Young-diagram inequalities for an SU(4) strip with three sites, two triangles and one square per cell

For each n ∈ ℤ, the sites aₙ, bₙ and cₙ have four states (colours), P swaps two sites, and

H = Σₙ [P(aₙ, bₙ) + P(aₙ, cₙ) + P(cₙ, aₙ₊₂) + P(aₙ, bₙ₊₁) + P(bₙ, aₙ₊₁) + P(bₙ, bₙ₊₁)].

Bound the ground-state energy per cell, e, in exact rationals.

Bounds are rounded outwards (lower ones down, upper ones up), but values after ≈ are rounded to the nearest. The gap and percentages come from the printed bounds.

Averaged over n, let x = ⟨P(aₙ, bₙ)⟩, y = ⟨P(aₙ, cₙ) + P(cₙ, aₙ₊₂)⟩/2, z = ⟨P(aₙ, bₙ₊₁) + P(bₙ, aₙ₊₁)⟩/2 and u = ⟨P(bₙ, bₙ₊₁)⟩, so that e = x + 2y + 2z + u. A block here is two groups of sites, with one coupling inside each and one between them. The sum P(A) of all swaps in a group equals Σ(column − row) over the boxes of its Young diagram, which has at most four rows and is written by row lengths. The swaps across are P(A; B) = P(A ∪ B) − P(A) − P(B), and α⊗β → γ gives the diagrams of A, B and A ∪ B. A block's lowest level, averaged over its images under the lattice's symmetries, is a linear inequality on the means, and a linear program combines these.

Single bonds give x ≥ −1, y ≥ −1, z ≥ −1 and u ≥ −1, so e ≥ −1 − 2 − 2 − 1 = −6. Such blocks of three or four gain nothing in x, y, z and u alone.

Blocks of five sites:
- P(c₁, b₂, b₃, c₃; a₃) is least for [211]⊗[1] → [2111], at −5 + 2 = −3, so x + 2y + z ≥ −3 (the last optimum had −4).
- P(a₁, b₁, a₃, b₃; b₂) is least for [211]⊗[1] → [2111], at −5 + 2 = −3, so z + u ≥ −3/2 (was −2).
Then e = (x + 2y + z) + (z + u) ≥ −3 − 3/2 = −9/2 = −4.5. An optimal point is x = −3/4, y = −3/4, z = −3/4, u = −3/4.

Blocks of six sites:
- P(c₁, b₂, b₃, c₃, b₄; a₃) is least for [221]⊗[1] → [2211], at −5 + 2 = −3, tied with [311]⊗[1] → [3111], so x + 2y + 2z ≥ −3 (was −15/4).
- P(a₁, b₁, a₂, a₃, b₃; b₂) is least for [221]⊗[1] → [2211], at −5 + 2 = −3, tied with [311]⊗[1] → [3111], so x + 2z + 2u ≥ −3 (was −15/4).
Then e = (1/2)(x + 2y + 2z) + (1/2)(x + 2z + 2u) + y ≥ −3/2 − 3/2 − 1 = −4. An optimal point is x = −3/5, y = −1, z = −1/5, u = −1.

Bring in the uncoupled p = ⟨P(aₙ, aₙ₊₂)⟩, which must cancel in the end:
- P(a₁, c₁, b₂, b₃, c₃; a₃) is least for [221]⊗[1] → [2211], at −5 + 2 = −3, tied with [311]⊗[1] → [3111], so x + 2y + z + p ≥ −3.
- P(a₁, c₁, b₂, c₃; a₃) is least for [211]⊗[1] → [2111], at −5 + 2 = −3, so 2y + z + p ≥ −3.
- 2P(a₁, a₃; c₁) − P(a₁, a₃) is least for [11]⊗[1] → [111], at 2(−3 + 1) − (−1) = −3, tied with [2]⊗[1] → [21], so 4y − p ≥ −3.
Then e = (2/5)(x + 2y + 2z) + (1/10)(x + 2y + z + p) + (1/2)(x + 2z + 2u) + (1/10)(2y + z + p) + (1/5)(4y − p) ≥ −6/5 − 3/10 − 3/2 − 3/10 − 3/5 = −39/10 = −3.9. An optimal point is x = 0, y = −9/10, z = −3/5, u = −9/10, p = −3/5.

Bring in the uncoupled q = ⟨P(cₙ, bₙ₊₁)⟩, r = ⟨P(bₙ, cₙ₊₁) + P(cₙ, bₙ₊₃)⟩/2 and t = ⟨P(cₙ, cₙ₊₂)⟩, which must cancel in the end:
- 3P(c₁, b₂, a₃; a₁, c₃) + P(c₁, b₂, a₃) is least for [111]⊗[2] → [2111], at 3(−5 + 3 − 1) + (−3) = −12, tied with [21]⊗[11] → [2111], so 7y + 4z + 3p + q + 3r + 3t ≥ −12.
- 3P(c₁, b₂, c₃; a₃) − P(c₁, b₂, c₃) is least for [111]⊗[1] → [1111], at 3(−6 + 3) − (−3) = −6, tied with [21]⊗[1] → [211] and [3]⊗[1] → [31], so 6y + 3z − q − r − t ≥ −6.
- P(a₁, b₁, c₁, a₃, b₃; b₂) is least for [221]⊗[1] → [2211], at −5 + 2 = −3, tied with [311]⊗[1] → [3111], so 2z + 2u + q ≥ −3.
Then e = (79/218)(x + 2y + 2z) + (17/109)(x + 2y + z + p) + (105/218)(x + 2z + 2u) + (1/109)(7y + 4z + 3p + q + 3r + 3t) + (3/109)(6y + 3z − q − r − t) + (20/109)(4y − p) + (2/109)(2z + 2u + q) ≥ −237/218 − 51/109 − 315/218 − 12/109 − 18/109 − 60/109 − 6/109 = −423/109 ≈ −3.8807. An optimal point is x = −21/109, y = −96/109, z = −57/109, u = −96/109, p = −57/109, q = −21/109, r = 21/109, t = −93/109.

All two-group blocks of up to six among nine consecutive sites (ordered a₁, b₁, c₁, a₂, …), with 18 unknowns, give e ≥ −3.8382 from 11 inequalities, a separate certificate that is not printed. The uncoupled p, q, r and t were picked with hindsight, by trying subsets of the means in this program's certificate.

From above, take products of antisymmetrized blocks. A swap is −1 inside one, and between blocks its mean is the chance of equal colours. Periods of 1, 2, 3 and 4 cells were searched.
- Single sites, repeated every two cells: give colour 1 to a₁, a₂, colour 2 to b₁, c₁, c₂ and colour 3 to b₂. Then x = 0, y = 0, z = 0 and u = 0, so e ≤ 0.
- Pairs, repeated every two cells: antisymmetrize a₁b₁ in colours {1, 2} and a₂b₂ in colours {3, 4}; give colour 1 to c₂ and colour 3 to c₁. Then x = −1, y = 0, z = 0 and u = 0, so e ≤ −1.
- Up to four sites, repeated every four cells: antisymmetrize a₁b₁a₂b₂ in a singlet, c₁a₃c₃ in colours {1, 2, 3} and b₃a₄b₄c₄ in a singlet; give colour 1 to c₂. Then x = (−3×1 + 1/4)/4 = −11/16, y = (5×1/4 − 3×1)/8 = −7/32, z = (−3×1 + 5×1/4)/8 = −7/32 and u = (−2×1 + 2×1/4)/4 = −3/8, so e ≤ −31/16 = −1.9375.

Numerically, weighted clusters of 8 sites certify e ≥ −3.794 (0.9 s for the best cluster tried), and a matrix-product state of bond dimension 32 certifies e ≤ −2.654 (17 s). The gap between the rational bounds −3.8382 (from all two-group blocks) and −31/16 is 1.90, about 46% of the best upper bound's depth below the infinite-temperature energy of 1.5.

The matrix-product state has x = −0.799, y = −0.443, z = −0.257, u = −0.457, p = 0.278, q = 0.597, r = 0.185 and t = −0.027 (uncertified).